Magnetization curves of an Ising model on the lattice of corner-sharing octahedra, with J₁, J₂ and J₂′

The infinite lattice of corner-sharing octahedra consists of the integer points (x, y, z) with exactly one odd coordinate, with metric R² = x² + y² + z². Each site has a spin σ = ±1, and H = Σ J σᵢσⱼ, counting each pair once, with couplings labelled by symmetry class.

class | R² | example | pairs per site
1 | 2 | (1,0,0) to (0,1,0) | 4
2 | 4 | (0,1,0) to (2,1,0), ends share 2 class-1 neighbours | 2
2′ | 4 | (−1,0,0) to (1,0,0), ends share 4 class-1 neighbours | 1

Bound the least energy per site E₀ at each magnetization M from 0 to 1, for (J₁, J₂, J₂′) = (6, 1, −2), (4, 2, 1), (8, 7, 6), (10, −2, 1) and (5, 1, 5).

With spatial averages M = ⟨σ⟩ and C = ⟨σᵢσⱼ⟩, the energy per site is E = 4J₁C₁ + 2J₂C₂ + J₂′C₂′. An inequality that holds in every state of a small cluster can be averaged over all the cluster's symmetry images. That makes it a linear constraint on these moments in any configuration, periodic or not. Below, a, b, c, … are the values on a cluster's sites, in order, and brackets give the classes of their pairs. Coexisting domains of two structures attain the chord between their points (M, E). Kanamori's method proves a chord to be E₀ by writing E minus the chord as a sum of nonnegative terms.

For (6, 1, −2), E = 24C₁ + 2C₂ − 2C₂′. A search of periodic cells suggests these structures, with moments (M, C₁, C₂, C₂′):
I: σ = −1 only at (0,1,0), (1,2,0), (0,3,0), (0,0,1), (1,2,2), (0,0,3), with periods (2,0,2), (2,0,−2), (0,4,0) (12-site cell); (0, −1/3, −1/3, 1); E = −32/3
II: σ = −1 only where 2x + z ≡ 0 mod 4 (6-site cell); (1/3, −1/3, 1/3, 1); E = −28/3
III: σ = −1 only at (2,1,0), (2,3,0), (0,0,1), (1,2,2), (3,2,2), (0,0,3), with periods (4,0,0), (0,4,0), (0,0,4) (24-site cell); (1/2, 0, 0, 1); E = −2
IV: σ = +1 everywhere; (1, 1, 1, 1); E = 24

On the equilateral triangle a (1,0,0), b (0,1,0), c (0,0,1) [all pairs in class 1], ⟨(a+b+c)²⟩ = 3 + 6C₁ ≥ 1, as the sum is odd, so L₁ = 1 + 3C₁ ≥ 0.
On the square a (1,0,0), b (0,1,0), c (2,1,0), d (1,2,0) [ab, ac, bd, cd in class 1; ad, bc in 2], ⟨(a+b+c+d−1)²⟩ = 5 − 8M + 8C₁ + 4C₂ ≥ 1, so L₂ = 1 − 2M + 2C₁ + C₂ ≥ 0.
Chord I–II is exact, as E − (4M − 32/3) = (20/3)L₁ + 2L₂ + 2(1 − C₂′) ≥ 0.
On (1,0,0), (0,1,0) [in class 1], L₃ = ⟨(1−a)(1−b)⟩ = 1 − 2M + C₁ ≥ 0.
Chord II–III is exact, as E − (44M − 24) = 2L₂ + 20L₃ + 2(1 − C₂′) ≥ 0.
On (0,1,0), (2,1,0) [in class 2], L₄ = ⟨(1−a)(1−b)⟩ = 1 − 2M + C₂ ≥ 0.
Chord III–IV is exact, as E − (52M − 28) = 24L₃ + 2L₄ + 2(1 − C₂′) ≥ 0.

So in a field, with energy E − hM, M = 0 for 0 < h < 4, M = 1/3 for 4 < h < 44, M = 1/2 for 44 < h < 52 and M = 1 for h > 52. A linear program at fixed M also bounds E₀, starting from the range that the one-site moment leaves each term alone (Fréchet's inequalities). The table gives its bound at the M of I, II and III as larger clusters are admitted, and the worst gap there, relative to the 12 by which II beats a random arrangement with the same M, which has E = 8/3.

M | 0 | 1/3 | 1/2 | gap
each term alone (Fréchet) | −28 | −32/3 | −2 | 144%
plus L on ≤ 3 sites | −12 | −32/3 | −2 | 11%
plus L on ≤ 4 sites | −32/3 | −28/3 | −2 | 0

For (4, 2, 1), E = 16C₁ + 4C₂ + C₂′. The candidates are:
V: σ = −1 only at (0,1,0), (1,2,0), (0,0,1), (1,2,2), (0,3,2), (0,0,3), with periods (2,0,2), (2,0,−2), (0,4,0) (12-site cell); (0, −1/3, −1/3, 1/3); E = −19/3
II: M = 1/3, E = −3
VI: σ = −1 only at (0,0,−1), (2,1,0), (0,3,0), (0,0,1), (1,2,2), (3,2,2), with periods (4,0,0), (2,4,0), (2,0,4) (24-site cell); (1/2, 0, 0, 2/3); E = 2/3
VII: σ = −1 only at (0,0,1), with periods (2,2,0), (2,0,2), (0,2,2) (6-site cell); (2/3, 1/3, 1/3, 1/3); E = 7
IV: M = 1, E = 21

On the regular octahedron a (0,0,−1), b (0,−1,0), c (−1,0,0), d (1,0,0), e (0,1,0), f (0,0,1) [ab, ac, ad, ae, bc, bd, bf, ce, cf, de, df, ef in 1; af, be, cd in 2′], ⟨(a+b+c+d+e+f−1)²⟩ = 7 − 12M + 24C₁ + 6C₂′ ≥ 1, so L₅ = 1 − 2M + 4C₁ + C₂′ ≥ 0.
Chord V–II is exact, as E − (10M − 19/3) = (4/3)L₁ + 4L₂ + L₅ ≥ 0.
On the sites of L₅, ⟨(a+b+c+d+e+f−3)²⟩ = 15 − 36M + 24C₁ + 6C₂′ ≥ 1, so L₆ = 7 − 18M + 12C₁ + 3C₂′ ≥ 0.
Chord II–VI is exact, as E − (22M − 31/3) = 4L₂ + 4L₃ + (1/3)L₆ ≥ 0.
Chord VI–VII is exact, as E − (38M − 55/3) = 12L₃ + 4L₄ + (1/3)L₆ ≥ 0.
On (−1,0,0), (1,0,0) [in class 2′], L₇ = ⟨(1−a)(1−b)⟩ = 1 − 2M + C₂′ ≥ 0.
Chord VII–IV is exact, as E − (42M − 21) = 16L₃ + 4L₄ + L₇ ≥ 0.
So M = 0 for 0 < h < 10, M = 1/3 for 10 < h < 22, M = 1/2 for 22 < h < 38, M = 2/3 for 38 < h < 42 and M = 1 for h > 42. At M = 0 the linear program's bound, with Fréchet's inequalities always kept, drops from −19/3 to −7 without L₁, −9 without L₂ and −23/3 without L₅. No other single L matters there.

For (8, 7, 6), E = 32C₁ + 14C₂ + 6C₂′. The candidates are:
VIII: σ = −1 only where x + y − z ≡ 1 mod 4 (6-site cell); (0, 0, −1, −1); E = −20
IX: σ = −1 only at (0,0,1), (0,1,2), with periods (2,2,0), (2,0,2), (0,2,2) (6-site cell); (1/3, 0, −1/3, −1/3); E = −20/3
VI: M = 1/2, E = 4
VII: M = 2/3, E = 52/3
IV: M = 1, E = 52

Chord VIII–IX is exact, as E − (40M − 20) = 4L₂ + 10L₄ + 6L₅ ≥ 0.
Chord IX–VI is exact, as E − (64M − 28) = 4L₂ + 10L₄ + 2L₆ ≥ 0.
Chord VI–VII is exact, as E − (80M − 36) = 8L₃ + 14L₄ + 2L₆ ≥ 0.
Chord VII–IV is exact, as E − (104M − 52) = 32L₃ + 14L₄ + 6L₇ ≥ 0.
So M = 0 for 0 < h < 40, M = 1/3 for 40 < h < 64, M = 1/2 for 64 < h < 80, M = 2/3 for 80 < h < 104 and M = 1 for h > 104. At M = 0 the linear program's bound drops from −20 to −68/3 without L₂ and −64/3 without L₅. No other single L matters there.

For (10, −2, 1), E = 40C₁ − 4C₂ + C₂′. The candidates are:
X: σ = −1 only at (0,1,0), (0,0,1), (0,1,2), with periods (2,0,0), (0,2,0), (0,0,4) (6-site cell); (0, −1/3, 1, 1/3); E = −17
XI: σ = −1 only where z ≡ 1 mod 2 (3-site cell); (1/3, −1/3, 1, 1); E = −49/3
XII: σ = −1 only where z ≡ 1 mod 4 (6-site cell); (2/3, 1/3, 1, 1/3); E = 29/3
IV: M = 1, E = 37

Chord X–XI is exact, as E − (2M − 17) = 12L₁ + L₅ + 4(1 − C₂) ≥ 0.
Chord XI–XII is exact, as E − (78M − 127/3) = 36L₃ + (1/3)L₆ + 4(1 − C₂) ≥ 0.
Chord XII–IV is exact, as E − (82M − 45) = 40L₃ + L₇ + 4(1 − C₂) ≥ 0.
So M = 0 for 0 < h < 2, M = 1/3 for 2 < h < 78, M = 2/3 for 78 < h < 82 and M = 1 for h > 82.

For (5, 1, 5), E = 20C₁ + 2C₂ + 5C₂′. The candidates are:
VIII: M = 0, E = −7
IX: M = 1/3, E = −7/3
VII: M = 2/3, E = 9
IV: M = 1, E = 27

Chord VIII–IX is exact, as E − (14M − 7) = 2L₄ + 5L₅ ≥ 0.
Chord IX–VII is exact, as E − (34M − 41/3) = 2L₄ + (5/3)L₆ ≥ 0.
Chord VII–IV is exact, as E − (54M − 27) = 20L₃ + 2L₄ + 5L₇ ≥ 0.
So M = 0 for 0 < h < 14, M = 1/3 for 14 < h < 34, M = 2/3 for 34 < h < 54 and M = 1 for h > 54. At M = 0 the linear program's bound drops from −7 to −37/3 without L₅. No other single L matters there.

The searches whose results were kept took 0.03 s, with candidate clusters and inequalities already listed.